Eleven strictly correlated electrons in a Gaussian dot with a Gaussian core

In the continuous plane, eleven electrons have a density ρ that is the sum of a part ∝ exp(−r²), holding 4, and a part ∝ exp(−r²/25), holding 7. Pairs at distance d repel with w = 1/d − 1/√(d² + 4). V is the least mean repulsion of any plan, a joint distribution of the 11 positions with density ρ.

Bounds on V are rounded outwards (lower ones down, upper ones up), and percentages come from the printed numbers unless stated otherwise.

A first bound uses only ∫r²ρ = 4·1 + 7·25 = 179. As Σ_{i<j} d² = 11Σ|r_i|² − |Σr_i|², the mean d² of the 55 pairs is at most (1/5)·179 = 35.8, and since w is falling and convex in d², V is at least 55 times w at that d²: V ≥ 0.47.

Upper bounds. The mean number N(r) within r is 1, 2, … at r = 0.513, 0.782, 1.06, 1.42, 2.03, 2.90, 3.74, 4.60, 5.60, 6.97. Cut ρ into 2200 thin annuli of equal weight, deal them into 200 equally likely configurations, optimize each one's angles and rotate it at random. Placing electrons at N(r) = t, 1 + t, 2 + t, … for 0 < t < 1 gives V ≤ 4.2452, the zigzag t, 2 − t, 2 + t, 4 − t, 4 + t, … gives 4.1581, and annealing the deal gives 4.1417 (12 s).

Lower bounds. Suppose w ≥ g = u(r) + u(r′) + Σ_{l≤L} K_l(r, r′) cos lθ at all radii and mutual angles θ, where each kernel K_l is positive semidefinite. Summed over all pairs and self-pairs, its term is a sum of squared multipole moments, which average at least those of ρ (zero for l > 0). So V ≥ 10∫ρu + ½∬ρρK₀ − ½Σ∫ρK_l(r, r). A semidefinite program finds g in 20 radial splines, and interval arithmetic checks it everywhere, lowering it slightly where needed. Gaps to the best plan are relative to its repulsion:
L | unknowns | V ≥ | gap | time | g at r = r′ = 2.5
0 | 210 | 2.6656 | 36% | 6 s | 0.0143
1 | 420 | 3.8058 | 8.1% | 11 s | 0.0341 + 0.0274 cos θ
2 | 630 | 4.0909 | 1.2% | 13 s | 0.0515 + 0.0523 cos θ + 0.0150 cos 2θ
3 | 840 | 4.1328 | 0.21% | 16 s | 0.0609 + 0.0662 cos θ + 0.0245 cos 2θ + 0.0049 cos 3θ
4 | 1050 | 4.1338 | 0.19% | 18 s | 0.0614 + 0.0672 cos θ + 0.0252 cos 2θ + 0.0054 cos 3θ + 0.0003 cos 4θ
6 | 1470 | 4.1342 | 0.18% | 29 s | 0.0613 + 0.0669 cos θ + 0.0250 cos 2θ + 0.0053 cos 3θ + 0.0002 cos 4θ + 0.0002 cos 5θ + 0.0001 cos 6θ

So 4.1342 ≤ V ≤ 4.1417. What follows is uncertified. In the best plan, multipole fluctuations account for 3% of the unrounded gap (l = 0), 19% (l = 1), 6% (l = 2), 4% (l = 3) and 2% (l = 4). The rest is any other l, w − g on the plan's pairs, and discretization.

The bound's derivative approximates the Kantorovich potential v = δV/δρ; a trap −v would balance the repulsion. The last three columns are averages over the best plan, for an electron at r and for the count within r:
r | N(r) | ρ | v − v(9.4) | outward force | distance to nearest neighbour | count's variance
0.22 | 0.20 | 1.3 | 2.83 | 0.75 | 0.98 | 0.16
0.39 | 0.61 | 1.2 | 2.66 | 1.2 | 0.98 | 0.24
0.7 | 1.69 | 0.87 | 2.22 | 1.5 | 1.0 | 0.31
0.99 | 2.77 | 0.56 | 1.78 | 1.4 | 1.1 | 0.20
1.4 | 3.96 | 0.26 | 1.26 | 1.1 | 1.3 | 0.39
2 | 4.96 | 0.099 | 0.767 | 0.62 | 1.6 | 0.04
2.9 | 6.00 | 0.064 | 0.391 | 0.28 | 2.3 | 0.26
3.9 | 7.19 | 0.049 | 0.203 | 0.13 | 3.1 | 0.17
4.8 | 8.21 | 0.035 | 0.120 | 0.067 | 3.8 | 0.22
6 | 9.34 | 0.021 | 0.0605 | 0.035 | 4.5 | 0.22
7.8 | 10.39 | 0.0078 | 0.0178 | 0.016 | 5.7 | 0.24
9.4 | 10.80 | 0.0026 | 0 | 0.0078 | 6.9 | 0.16

How closely the rounded series for g follow w at r = r′ = 2.5:
θ | w | L = 1 | L = 2 | L = 4 | L = 6
15° | 1.0569 | 0.0606 | 0.1150 | 0.1521 | 0.1515
30° | 0.3530 | 0.0578 | 0.1043 | 0.1320 | 0.1314
45° | 0.1613 | 0.0535 | 0.0885 | 0.1048 | 0.1045
60° | 0.0877 | 0.0478 | 0.0702 | 0.0769 | 0.0771
75° | 0.0540 | 0.0412 | 0.0520 | 0.0533 | 0.0535
90° | 0.0367 | 0.0341 | 0.0365 | 0.0365 | 0.0364
105° | 0.0270 | 0.0270 | 0.0250 | 0.0262 | 0.0260
120° | 0.0213 | 0.0204 | 0.0179 | 0.0205 | 0.0206
150° | 0.0158 | 0.0104 | 0.0137 | 0.0157 | 0.0158
180° | 0.0143 | 0.0067 | 0.0142 | 0.0143 | 0.0142

Each program's dual is a relaxed pair distribution. In any plan 11 + 2⟨Σ_{i<j} cos lθ⟩ is a mean square, but these distributions need to keep it nonnegative only for l ≤ L:
l | L = 1 | L = 2 | L = 4 | L = 6 | plan
1 | 0.3 | 0.8 | 0.3 | 0.3 | 0.1
2 | −89 | 0.7 | 2.1 | 2.0 | 3
3 | 37 | −67 | 0.3 | 0.3 | 0.2
4 | 94 | 51 | 10 | 9 | 14
5 | −26 | 2.1 | 20 | 24 | 25
6 | −46 | 51 | 15 | 16 | 10

Some of the plan's configurations, as radii and angles from the outermost, with their repulsion before rounding:
10 at 0°, 5.8 at 172°, 4.5 at 237°, 4.0 at 107°, 3.4 at 313°, 3.1 at 31°, 1.4 at 171°, 1.1 at 259°, 1.0 at 82°, 0.85 at 350°, 0.16 at 184°: repulsion 4.15
8.9 at 0°, 6.0 at 169°, 5.1 at 236°, 4.2 at 99°, 3.1 at 309°, 2.7 at 24°, 1.6 at 165°, 1.2 at 253°, 0.96 at 79°, 0.71 at 343°, 0.27 at 179°: repulsion 4.17
8.2 at 0°, 6.4 at 169°, 5.0 at 238°, 4.4 at 99°, 2.9 at 312°, 2.5 at 25°, 1.8 at 167°, 1.1 at 256°, 0.96 at 82°, 0.62 at 345°, 0.35 at 177°: repulsion 4.17
7.4 at 0°, 6.4 at 129°, 5.1 at 200°, 4.4 at 280°, 3.4 at 63°, 2.2 at 347°, 1.7 at 136°, 1.4 at 235°, 0.78 at 55°, 0.61 at 311°, 0.42 at 169°: repulsion 4.12
7.2 at 0°, 6.5 at 125°, 5.3 at 280°, 4.5 at 200°, 3.2 at 60°, 2.1 at 344°, 1.8 at 137°, 1.4 at 244°, 0.76 at 61°, 0.55 at 316°, 0.48 at 176°: repulsion 4.12